Which of P, Q, G, T1 and T2 are needed: two C–N π bonds and one C–N σ bond of cyanamide with its N1–C bond stretched to 2.30 Å

Cyanamide (CH₂N₂, SMILES NC#N, with its heavy atoms numbered from the left), with its N1–C bond stretched from 1.32 to 2.30 Å. Its heavy atoms lie in the xy plane. Bond lengths in Å: C–N3 1.15. We keep 6 electrons in 6 localized RHF/6-31G orbitals, and freeze the other 16. Filled in the mean field: 1 = σ(N1–C), 2 = πz(C–N3), 3 = π(C–N3). Empty: 4 = σ*(N1–C), 5 = πz*(C–N3), 6 = π*(C–N3).

H = Σ h_pq E_pq + ½ Σ (pq|rs)(E_pq E_rs − δ_qr E_ps), where E_pq = a_p†a_q + b_p†b_q, and a and b annihilate up and down electrons. Our bounds are for this finite model, defined by these rounded integrals, with h_pq = h_qp, (pq|rs) = (qp|rs) = (rs|pq) and all others zero. Repulsion integrals under 2 were replaced by their mean field. All energies are in millihartree.
h11 = −2311, h22 = −2574, h33 = −2573, h44 = −1868, h55 = −2253, h66 = −2251, h13 = 8, h14 = 432, h16 = −1, h25 = −58, h34 = 10, h36 = −60, h46 = 5
(11|11) = 500, (11|22) = 329, (11|33) = 327, (11|44) = 480, (11|55) = 367, (11|66) = 368, (22|22) = 522, (22|33) = 481, (22|44) = 284, (22|55) = 527, (22|66) = 487, (33|33) = 524, (33|44) = 283, (33|55) = 489, (33|66) = 526, (44|44) = 567, (44|55) = 314, (44|66) = 316, (55|55) = 556, (55|66) = 511, (66|66) = 554
(12|12) = 21, (13|13) = 20, (14|14) = 168, (15|15) = 35, (16|16) = 35, (23|23) = 21, (24|24) = 10, (25|25) = 161, (26|26) = 16, (34|34) = 10, (35|35) = 16, (36|36) = 160, (45|45) = 19, (46|46) = 19, (56|56) = 22
(11|14) = −51, (11|25) = 98, (11|34) = 2, (11|36) = 98, (11|46) = −2, (22|13) = −2, (22|14) = −102, (22|25) = −40, (22|34) = −3, (22|36) = −35, (33|13) = −2, (33|14) = −102, (33|16) = 2, (33|25) = −37, (33|34) = −4, (33|36) = −42, (44|13) = 4, (44|14) = 62, (44|25) = 72, (44|34) = 3, (44|36) = 72, (44|46) = −3, (55|13) = −2, (55|14) = −120, (55|25) = −22, (55|34) = −3, (55|36) = −20, (66|14) = −120, (66|16) = 3, (66|25) = −18, (66|34) = −5, (66|36) = −19
(12|15) = 26, (12|24) = −14, (12|45) = −19, (13|14) = 3, (13|16) = 26, (13|34) = −13, (13|36) = 2, (13|46) = −19, (14|25) = −43, (14|34) = 3, (14|36) = −43, (15|24) = −17, (15|45) = −25, (16|34) = −17, (16|46) = −25, (23|26) = −2, (23|35) = −3, (23|56) = 19, (24|45) = 13, (25|36) = 129, (25|46) = −2, (26|35) = 16, (34|46) = 13, (36|46) = −4

We want the energy E of the lowest singlet to within 7. In which order should the standard conditions be added, and which make others redundant? The variational 2-RDM (two-electron reduced density matrix) lower bound, or bootstrap, is a semidefinite program. Its unknowns are the one- and two-body moments (expectation values), and it minimizes ⟨H⟩ under conditions that the true state meets. The moments that it finds, the minimizer, need not be those of any state. They can be taken real, and averaged over spin rotations and the changes of orbitals' signs that leave H unchanged. They obey the sum rules ⟨N⟩ = 6, ⟨E_pq N⟩ = 6⟨E_pq⟩ and ⟨S²⟩ = 0, with ⟨b_p†a_q S₊⟩ = 0 since S₊ = Σ a_p†b_p annihilates a singlet. The usual conditions are ⟨O†O⟩ ≥ 0 for every O that removes two electrons (the P condition), adds two (Q) or moves one (G), and each splits into a singlet and a triplet block by the spin of O. We start with P alone. We leave aside doublet T2, which is by far the largest block. At each step we try several further conditions, and keep the cheapest that meets the target, or else the cheapest that gains at least two thirds as much as the best.

For orbital 1, say, α1 = a1†a1, β1 = b1†b1, α1′ = 1 − α1, n1 = E11, m1 = 2 − n1, S1 is its spin, and z1, s1 and d1 project on zero, single and double occupation. A configuration lists the number of electrons in each orbital. The upper bound comes from a truncated configuration-interaction (CI) trial state, here CI with a fixed number of electrons in each group of orbitals (2 in {1,4}, 2 in {2,5}, 2 in {3,6}), at −9086.356. Its main configurations, with their weights rounded down, are 222000 84.4%, 022200 6.2%, 211011 2.1%, 202020 1.8%, 220002 1.8%, 122100 0.88%. We build several such states with the help of full CI, which is affordable here, and pick one with a small error. Full CI also guides the search, by showing how much is left to gain. Numbers are computed in floating point unless they are called proved. Proved bounds are rounded outwards. Unproved energies and gains can be off by 1 in their last digit, as we round them so that they add up. Working uses the printed numbers, an expectation value given without working uses the unrounded moments, and a 0 may be a small number rounded.

Step 1. P alone gives −10544.867, which leaves a gap of 1458.511. We show a few of the moments, rounded, in units of 10⁻³. We mostly pick ones that differ a lot from the trial state's, or that a test below depends on.
moment | meaning | trial state | minimizer
m2 | holes in πz(C–N3) | 78 | 2000
z1 | σ(N1–C) empty | 67 | −1839
z3 | π(C–N3) empty | 23 | −1266
m1m3 | holes in σ(N1–C) times holes in π(C–N3) | 21 | 4687
S1·S3 | spin correlation of σ(N1–C) and π(C–N3) | −7 | −1634
E63 | an electron from π(C–N3) to π*(C–N3) | 25 | −1279
E41E63 | electrons from σ(N1–C) to σ*(N1–C) and from π(C–N3) to π*(C–N3) | 66 | 2011
Against the trial state, the minimizer changes the terms of H that move no electrons by −569.74. Among the others, it saves most on moving an electron from π(C–N3) to π*(C–N3) (−1013.47).

To find the numbered tests, we scan thousands of simple inequalities at the minimizer, and pick a few that it breaks, favouring short ones with a large estimated gain.

(1) This tests a diagonal element of Q on σ(N1–C), with u = a1†b1†.
⟨u†u⟩ = ⟨α1′β1′⟩ = ⟨z1⟩ = −1839, which is impossible. The trial state gives 67.

(2) An odd number of electrons in π(C–N3) and σ*(N1–C) leaves a net spin. With Y = 2 m1 − m3 − n4 + 1 and T = S3 + S4, Y + 2Tz is odd, so its square is at least 1, and averaging over rotations gives 3Y² + 4T² ≥ 3.
⟨Y²⟩ = ⟨1 + 8 m1 − m3 − n4 + 8 z1 + 2 z3 + 2 d4 − 4 m1m3 − 4 m1n4 + 2 m3n4⟩ = 1000 + 8(−839) − (−266) − 161 + 8(−1839) + 2(−1266) + 2(0) − 4(4687) − 4(321) + 2(−111) = −43105
⟨T²⟩ = ⟨¾ s3 + ¾ s4 + 2 S3·S4⟩ = ¾(2266) + ¾(161) + 2(−65) ≈ 1690
⟨3Y² + 4T² − 3⟩ = 3(−43105) + 4(1690) − 3000 = −125555, which is impossible. The trial state gives 1808.

Erdahl's T1 condition is ⟨O†O + OO†⟩ ≥ 0 for any sum O of products of three annihilators. The three-body terms cancel. T2 is like T1, but for products of a creator followed by two annihilators. Doublet or quartet limits O to that spin.
A condition's cost is its number of Lagrange multipliers: one for an equation or inequality, and r(r + 1)/2 for each spin block with r rows, which makes 2034 for P, Q and G. Its least eigenvalue is that of its matrix at the current minimizer, in the moments' units, with a row for each distinct product of operators. Its gain is the rise in the bound when we add it and solve again.
condition | cost | least eigenvalue | gain
singlet Q | 231 | −1991 | 951.626
triplet Q | 120 | −500 | 723.271
singlet G | 666 | −5982 | 1425.031
triplet G | 666 | −2991 | 983.658
doublet T1 | 2485 | −1996 | 1385.051
quartet T1 | 210 | −500 | 762.288
quartet T2 | 4095 | −2991 | 1362.676
We keep singlet Q, and the gap falls to 506.885.

Step 2.
moment | meaning | trial state | minimizer
m1m3 | holes in σ(N1–C) times holes in π(C–N3) | 21 | 715
n5n6 | electrons in πz*(C–N3) times electrons in π*(C–N3) | 33 | 563
E63m1 | an electron from π(C–N3) to π*(C–N3), times holes in σ(N1–C) | 9 | 489
E52E63 | electrons from πz(C–N3) to πz*(C–N3) and from π(C–N3) to π*(C–N3) | −280 | −1333
E53E32 | electrons from π(C–N3) to πz*(C–N3) and from πz(C–N3) to π(C–N3) | 0 | −631
With K = n4 + n5 + n6 electrons excited, ⟨K(K − 1)⟩/⟨K⟩ would be 1 for double excitations alone. It is 1.18 in the trial state and 3.91 in the minimizer, whose excitations come in larger bunches.

(3) This tests the amplitude for moving an electron from π(C–N3) to π*(C–N3) with the T2 operators u = b1†a2a3, v = b1†a2a6 and w = b1†a3a5, writing (u,v) for ⟨u†v + vu†⟩.
(u,u) = ⟨β1′α2α3 + β1α2′α3′⟩ = ⟨½ m1 − ¼ m1m2 − ¼ m1m3 + ¼ m2m3 + ⅓ S1·S2 + ⅓ S1·S3 + ⅓ S2·S3⟩ = ½(297) − ¼(352) − ¼(715) + ¼(366) + ⅓(−125) + ⅓(−37) + ⅓(−29) ≈ −90, which is already impossible
(v,v) = ⟨β1′α2α6 + β1α2′α6′⟩ = ⟨½ m2 − ¼ m1m2 + ¼ m1n6 − ¼ m2n6 + ⅓ S1·S2 + ⅓ S1·S6 + ⅓ S2·S6⟩ = ½(301) − ¼(352) + ¼(474) − ¼(491) + ⅓(−125) + ⅓(27) + ⅓(24) ≈ 34
(w,w) = ⟨β1′α3α5 + β1α3′α5′⟩ = ⟨½ m3 − ¼ m1m3 + ¼ m1n5 − ¼ m3n5 + ⅓ S1·S3 + ⅓ S1·S5 + ⅓ S3·S5⟩ = ½(299) − ¼(715) + ¼(455) − ¼(491) + ⅓(−37) + ⅓(31) + ⅓(24) ≈ −32, which is already impossible
(u,v) = ⟨a6†a3β1′ − a6†a3α2′⟩ = ⟨⅓ E63m1 − ⅙ E63m2 − ⅙ E61E13 − ⅙ E62E23⟩ = ⅓(489) − ⅙(−563) − ⅙(451) − ⅙(−606) ≈ 283
(u,w) = ⟨−a5†a2β1′ + a5†a2α3′⟩ = ⟨−⅓ E52m1 + ⅙ E52m3 + ⅙ E51E12 + ⅙ E53E32⟩ = −⅓(406) + ⅙(−591) + ⅙(363) + ⅙(−631) = −278.5
(v,w) = ⟨a2†a6†a5a3⟩ = ⟨⅙ E23E65 − ⅙ E63E25⟩ = ⅙(−102) − ⅙(109) ≈ −35
For O = u − v + w, (O,O) = −90 + 34 + (−32) − 2(283) + 2(−278.5) − 2(−35) = −1141, which is impossible. The trial state gives 166.

(4) This tests the amplitude for moving an electron from πz(C–N3) to πz*(C–N3) with the Q operators u = b2†b3†, v = b2†b6† and w = b3†b5†.
⟨u†u⟩ = ⟨β2′β3′⟩ = ⟨¼ m2m3 + ⅓ S2·S3⟩ = ¼(366) + ⅓(−29) ≈ 82
⟨v†v⟩ = ⟨β2′β6′⟩ = ⟨½ m2 − ¼ m2n6 + ⅓ S2·S6⟩ = ½(301) − ¼(491) + ⅓(24) ≈ 36
⟨w†w⟩ = ⟨β3′β5′⟩ = ⟨½ m3 − ¼ m3n5 + ⅓ S3·S5⟩ = ½(299) − ¼(491) + ⅓(24) ≈ 35
⟨u†v⟩ = ⟨−b6†b3β2′⟩ = ⟨−⅙ E63m2 − ⅙ E62E23⟩ = −⅙(−563) − ⅙(−606) ≈ 195
⟨u†w⟩ = ⟨b5†b2β3′⟩ = ⟨⅙ E52m3 + ⅙ E53E32⟩ = ⅙(−591) + ⅙(−631) ≈ −204
⟨v†w⟩ = ⟨b2†b6†b5b3⟩ = ⟨⅙ E23E65 − ⅙ E63E25⟩ = ⅙(−102) − ⅙(109) ≈ −35
For O = u − v + w, ⟨O†O⟩ = 82 + 36 + 35 − 2(195) + 2(−204) − 2(−35) = −575, which is impossible. The trial state gives 122.

condition | cost | least eigenvalue | gain
triplet Q | 120 | −247 | 75.758
singlet G | 666 | −1210 | 478.001
triplet G | 666 | −130 | 82.202
doublet T1 | 2485 | −508 | 434.682
quartet T1 | 210 | −309 | 188.672
quartet T2 | 4095 | −584 | 428.028
The last addition has cut the gain of triplet G from 983.658 to 82.202. We keep singlet G, and the gap falls to 28.884.

Step 3.
moment | meaning | trial state | minimizer
m1m2 | holes in σ(N1–C) times holes in πz(C–N3) | 21 | 178
m1n5 | holes in σ(N1–C) times electrons in πz*(C–N3) | 21 | 178
E52² | a pair from πz(C–N3) to πz*(C–N3) | −291 | −387
E51E42 | electrons from σ(N1–C) to πz*(C–N3) and from πz(C–N3) to σ*(N1–C) | 120 | 354
E61E43 | electrons from σ(N1–C) to π*(C–N3) and from π(C–N3) to σ*(N1–C) | 119 | 349
⟨K(K − 1)⟩/⟨K⟩ is 3.31, against 1.18 in the trial state.

(5) This tests the amplitude for moving two electrons from σ(N1–C) and πz(C–N3) to σ*(N1–C) and πz*(C–N3) with the T2 operators u = b1†a1a4, v = b5†a1a2 and w = b6†a1a3.
(u,u) = ⟨α1β1′α4 + α1′β1α4′⟩ = ⟨½ m1 − z1 + ⅔ S1·S4⟩ = −3, which is already impossible
(v,v) = ⟨α1α2β5′ + α1′α2′β5⟩ = ⟨1 − ½ m1 − ½ m2 − ½ n5 + ¼ m1m2 + ¼ m1n5 + ¼ m2n5 + ⅓ S1·S2 + ⅓ S1·S5 + ⅓ S2·S5⟩ = 954
(w,w) = ⟨α1α3β6′ + α1′α3′β6⟩ = ⟨1 − ½ m1 − ½ m3 − ½ n6 + ¼ m1m3 + ¼ m1n6 + ¼ m3n6 + ⅓ S1·S3 + ⅓ S1·S6 + ⅓ S3·S6⟩ = 953
(u,v) = ⟨−a4†b5†b1a2⟩ = ⟨−⅙ E41E52 − ⅓ E51E42⟩ = −129
(u,w) = ⟨−a4†b6†b1a3⟩ = ⟨−⅙ E41E63 − ⅓ E61E43⟩ = −128
(v,w) = ⟨−a2†b6†b5a3⟩ = ⟨−⅓ E23E65 − ⅙ E63E25⟩ = 12
For O = 9u + v + w, (O,O) = 81(−3) + 954 + 953 + 18(−129) + 18(−128) + 2(12) = −2938, which is impossible. The trial state gives 808.

(6) This tests the amplitude for moving two electrons from σ(N1–C) and πz(C–N3) to σ*(N1–C) and πz*(C–N3) with the T1 operators u = b1a2a5, v = a1a2b5 and w = a4a5b5.
(u,u) = ⟨β1α2α5 + β1′α2′α5′⟩ = ⟨½ n5 + ¼ m1m2 − ¼ m1n5 − ¼ m2n5 − ⅓ S1·S2 − ⅓ S1·S5 + ⅓ S2·S5⟩ = −1, which is already impossible
(v,v) = ⟨α1α2β5 + α1′α2′β5′⟩ = ⟨½ n5 + ¼ m1m2 − ¼ m1n5 − ¼ m2n5 + ⅓ S1·S2 − ⅓ S1·S5 − ⅓ S2·S5⟩ = 7
(w,w) = ⟨α4α5β5 + α4′α5′β5′⟩ = ⟨1 − ½ n4 − n5 + d5 + ½ n4n5⟩ = 952
(u,v) = ⟨−a1†b5†b1a5⟩ = ⟨⅔ S1·S5⟩ = 4
(u,w) = ⟨a4†b5†b1a2⟩ = ⟨⅙ E41E52 + ⅓ E51E42⟩ = 129
(v,w) = ⟨a4†a5†a2a1⟩ = ⟨⅙ E41E52 − ⅙ E51E42⟩ = −48
For O = 9u − 2v − w, (O,O) = 81(−1) + 4(7) + 952 − 36(4) − 18(129) + 4(−48) = −1759, which is impossible. The trial state gives 532.

condition | cost | least eigenvalue | gain
triplet Q | 120 | −1.3 | 0.033
triplet G | 666 | −118 | 14.083
doublet T1 | 2485 | −63 | 21.550
quartet T1 | 210 | −5.4 | 0.137
quartet T2 | 4095 | −104 | 20.734
We keep doublet T1, and the gap falls to 7.334.

Step 4. The unit is now 10⁻⁴.
moment | meaning | trial state | minimizer
m1n5 | holes in σ(N1–C) times electrons in πz*(C–N3) | 213 | 481
m1n6 | holes in σ(N1–C) times electrons in π*(C–N3) | 214 | 478
E63² | a pair from π(C–N3) to π*(C–N3) | −2898 | −3081
E52E63 | electrons from πz(C–N3) to πz*(C–N3) and from π(C–N3) to π*(C–N3) | −2798 | −3049
E61E43 | electrons from σ(N1–C) to π*(C–N3) and from π(C–N3) to σ*(N1–C) | 1195 | 1917
Against the trial state, the minimizer changes the terms of H that move no electrons by +6.22. Among the others, it saves most on moving two electrons from πz(C–N3) and π(C–N3) to πz*(C–N3) and π*(C–N3) (−6.34), then a pair from πz(C–N3) to πz*(C–N3) (−2.98), then a pair from π(C–N3) to π*(C–N3) (−2.92).
⟨K(K − 1)⟩/⟨K⟩ is 1.47, against 1.18 in the trial state.

(7) This tests the amplitude for moving a pair from π(C–N3) to π*(C–N3) with the G operators u = b3†a6, v = b6†a3 and w = b4†a1.
⟨u†u⟩ = ⟨β3′α6⟩ = ⟨¼ m3n6 + ⅓ S3·S6⟩ = 285
⟨v†v⟩ = ⟨α3β6′⟩ = ⟨1 − ½ m3 − ½ n6 + ¼ m3n6 + ⅓ S3·S6⟩ = 9412
⟨w†w⟩ = ⟨α1β4′⟩ = ⟨1 − ½ m1 − ½ n4 + ¼ m1n4 + ⅓ S1·S4⟩ = 9120
⟨u†v⟩ = ⟨−a6†b6†b3a3⟩ = ⟨−½ E63²⟩ = 1540
⟨u†w⟩ = ⟨−a6†b4†b3a1⟩ = ⟨−⅙ E41E63 − ⅓ E61E43⟩ = −740
⟨v†w⟩ = ⟨−a1†b6†b4a3⟩ = ⟨−⅓ E13E64 − ⅙ E63E14⟩ = −197
For O = 13u − 2v + w, ⟨O†O⟩ = 169(285) + 4(9412) + 9120 − 52(1540) + 26(−740) − 4(−197) = −3599, which is impossible. The trial state gives 4598.

condition | cost | least eigenvalue | gain
triplet Q | 120 | 11 | 0.000
triplet G | 666 | −230 | 1.993
quartet T1 | 210 | 16 | 0.000
quartet T2 | 4095 | −37 | 1.036
We keep triplet G, and the gap falls to 5.341.

That meets the target. Have later blocks made earlier ones redundant? We try without each, as long as one of P, Q and G stays whole to keep the moments bounded.
without | cost saved | gap
singlet P | 231 | 5.595
triplet P | 120 | 5.341
singlet Q | 231 | 6.479
singlet G | 666 | 70.368
doublet T1 | 2485 | 14.801
triplet G | 666 | 7.334
We drop singlet P, the most costly that the target can spare.

without | cost saved | gap
triplet P | 120 | 5.595
singlet Q | 231 | 8.247
doublet T1 | 2485 | 19.038
We drop triplet P.

without | cost saved | gap
singlet Q | 231 | 8.521
doublet T1 | 2485 | 20.665
The target needs each of these.

T2′ extends T2 by letting each of its two squares add its own single annihilators, on any of the same orbitals, to O.
We are left with singlet Q, singlet G, doublet T1 and triplet G, which cost 4048 and leave 5.595. For comparison, P, Q and G leave 14.550, and all nine blocks leave 4.667. Adding all of T2′ to those, at a cost of 30201, would leave 2.635.

For the conditions that we kept, the Lagrange multipliers write H as a constant plus terms with nonnegative expectation values (a sum-of-squares certificate, too long to print). Rounding them and the trial state, checking in exact arithmetic and rounding the result outwards proves −9091.952 ≤ E ≤ −9086.356.
Evaluating the certificate in the trial state shows where the remaining gap is, rounded so as to add up: 0.673 in singlet Q, 2.986 in singlet G, 1.358 in doublet T1 and 0.578 in triplet G. Full CI gives −9087.852, so 1.496 of the gap is the trial state's own error.